A spin-6 Bose gas with collision energies 1, 5, 0, 3, 5, 3, 3: bounds for all particle numbers

N bosons of spin f = 6 share one spatial mode, so each has 13 states. With n_F the number of pairs of total spin F = 0, 2, 4, 6, 8, 10, 12,
H = n₀ + 5 n₂ + 3 n₆ + 5 n₈ + 3 n₁₀ + 3 n₁₂.
Bound the ground-state energy E_N for every N, and the energy per pair e = lim 2E_N/N².

Bounds are rounded outwards (lower ones down, upper ones up), and the certificate's constant and x_F terms down. Gaps and percentages come from the printed numbers, and pair fractions are rounded to sum to 1.

The energy per pair is linear in the fractions x_F of pairs with each F, and any condensate bounds it from above. In one Zeeman state the x_F are squared Clebsch–Gordan coefficients, and the energies are about 3 for |6⟩, 3 for |5⟩, 3.677 for |4⟩, 3.361 for |3⟩, 2.687 for |2⟩, 3.213 for |1⟩ and 2.989 for |0⟩. The lowest has x = (0, 0, 490/2431, 504/3553, 36/247, 1320/7429, 2475/7429). Among all superpositions of two Zeeman states, the following have the two lowest interior minima. The state √p |6⟩ + √(1 − p) |−5⟩ has 3 p² + 3 (1 − p)² + (124625/29393) p(1 − p), which is 300983/117572 ≤ 2.560 at p = 1/2. The state √p |3⟩ + √(1 − p) |1⟩ has at most (447/133) p² + 3.2132 (1 − p)² + 3.9041 p(1 − p), which is at most 2.618 at p = 0.472. A search over all 13 amplitudes finds nothing below the best of these, so e ≤ 2.560, with x ≈ (0, 0.1209, 0.2400, 0.1192, 0.0191, 0.1204, 0.3804).

For k = 1, …, 12, the rank-k multipole's square, N + 2 Σ R_k(F) n_F with the 6j symbol R_k(F) = 13{6 6 F; 6 6 k}, isn't negative. So G_k = Σ R_k(F) x_F ≥ −1/(N − 1), which tends to 0. Minimizing over the x_F under such conditions bounds e from below. Start from e ≥ 0 at x₄ = 1, and each time impose the violated one that gains most. Only the closest runners-up are named, and bounds come from the unrounded minima.
1. G₉ = (−9044 x₀ + 4522 x₂ − 3192 x₄ + 1505 x₆ + 2762 x₈ + 349 x₁₀ + 4 x₁₂)/9044 is −6/17 there. Imposing G₉ ≥ 0 gives e ≥ 2.038, at x₄ = 215/671 and x₆ = 456/671. In its place, G₁ (which was −0.76) would give 1.411, G₇ (which was −0.065) would give 0.572 and G₄ (which was −0.37) would give 0.268.
2. G₁ = (−42 x₀ − 39 x₂ − 32 x₄ − 21 x₆ − 6 x₈ + 13 x₁₀ + 36 x₁₂)/42 is −0.584 there. Imposing G₁ ≥ 0 gives e ≥ 2.427, at x₄ ≈ 0.191, x₆ ≈ 0.404 and x₁₂ ≈ 0.405. In its place, G₄ (which was −0.30) would give 2.230, G₈ (which was −0.11) would give 2.067 and G₇ (which was −0.073) would give 2.051.
3. G₄ = (47124 x₀ + 17136 x₂ − 17297 x₄ − 12600 x₆ + 16542 x₈ − 1584 x₁₀ + 9801 x₁₂)/47124 is −0.094 there. Imposing G₄ ≥ 0 gives e ≥ 2.483, at x₂ ≈ 0.1207, x₄ ≈ 0.2524, x₆ ≈ 0.1717 and x₁₂ ≈ 0.4552. In its place, G₈ (which was −0.066) would give 2.474.
4. G₈ = (49742 x₀ − 23902 x₂ + 17461 x₄ − 16485 x₆ + 18657 x₈ + 6193 x₁₀ + 121 x₁₂)/49742 is −0.025 there. Imposing G₈ ≥ 0 gives e ≥ 2.503, at x₂ ≈ 0.1273, x₄ ≈ 0.2504, x₆ ≈ 0.1229, x₁₀ ≈ 0.1052 and x₁₂ ≈ 0.3942. In its place, G₆ (which was −0.0050) would give 2.488.
5. G₁₀ = (624036 x₀ − 222870 x₂ − 20976 x₄ + 254541 x₆ + 77694 x₈ + 4981 x₁₀ + 36 x₁₂)/624036 is −0.00289 there. Imposing G₁₀ ≥ 0 gives e ≥ 2.504, at x₂ ≈ 0.125, x₄ ≈ 0.250, x₆ ≈ 0.127, x₈ ≈ 0.003, x₁₀ ≈ 0.097 and x₁₂ ≈ 0.398.
All 12 now hold. As Σ x_F = 1,
x₀ + 5 x₂ + 3 x₆ + 5 x₈ + 3 x₁₀ + 3 x₁₂ ≥ 2.5041 + 6.535 G₉ + 0.4497 G₁ + 0.5051 G₄ + 0.9611 G₈ + 0.2126 G₁₀ + 3.8018 x₀,
so for every N, 2.5041 N(N − 1) − 8.6635 N ≤ 2E_N ≤ (300983/117572) N(N − 1). This certificate is rounded.

Unrounded, the best condensate has, for k ≤ 8, G₁ ≈ 0.0060, G₂ ≈ 0.35, G₃ ≈ 0.098, G₄ ≈ 0.0058, G₅ ≈ 0.14, G₆ ≈ 0.019, G₇ ≈ 0.056, G₈ ≈ 0.0097. With its energy rounded up to 2.560, the excess of 0.0559 over 2.5041 comes from the certificate's terms (multiplier times value in the unrounded state), led by 6.535·0.00622 for G₉ (73%), 0.9611·0.00973 for G₈ (17%), 0.5051·0.00578 for G₄ (5%) and 0.4497·0.00595 for G₁ (5%).

Any q of the bosons have at least the q-particle ground energy, so that energy per pair also bounds e. It can be taken for the plain H, or after subtracting the best multiples of the G_k.
q | levels | e ≥, plain | e ≥, with G_k | gap | time
2 | 7 | 0.000 | 2.504 | 9.3% | 1 ms
3 | 25 | 1.417 | 2.504 | 9.3% | 0.1 s
4 | 86 | 1.630 | 2.504 | 9.3% | 0.4 s
6 | 676 | 2.043 | 2.504 | 9.3% | 7 s
Gaps are shares of 288/91 − 2.560, the gain over the mean pair energy. So 2.504 ≤ e ≤ 2.560. With the energy capped at that upper bound, the linear program proves that the optimal condensate has x₀ ≤ 0.013 and a spin per boson, √(42 G₁), of at most 2.16.

At finite N, the bounds on E_N are:
N | ≥ (same certificate) | ≥ (linear program at this N) | ≤ (diagonalization) | ≤ (condensate)
4 | −2.4 | 4.7 | 9.8 | 15.4
5 | 3.3 | 9.4 | 19.6 | 25.6
6 | 11.5 | 18.0 | 30.7 | 38.4
8 | 35.4 | 43.5 | 61.7 | 71.7
9 | 51.1 | 60.2 | 81.6 | 92.2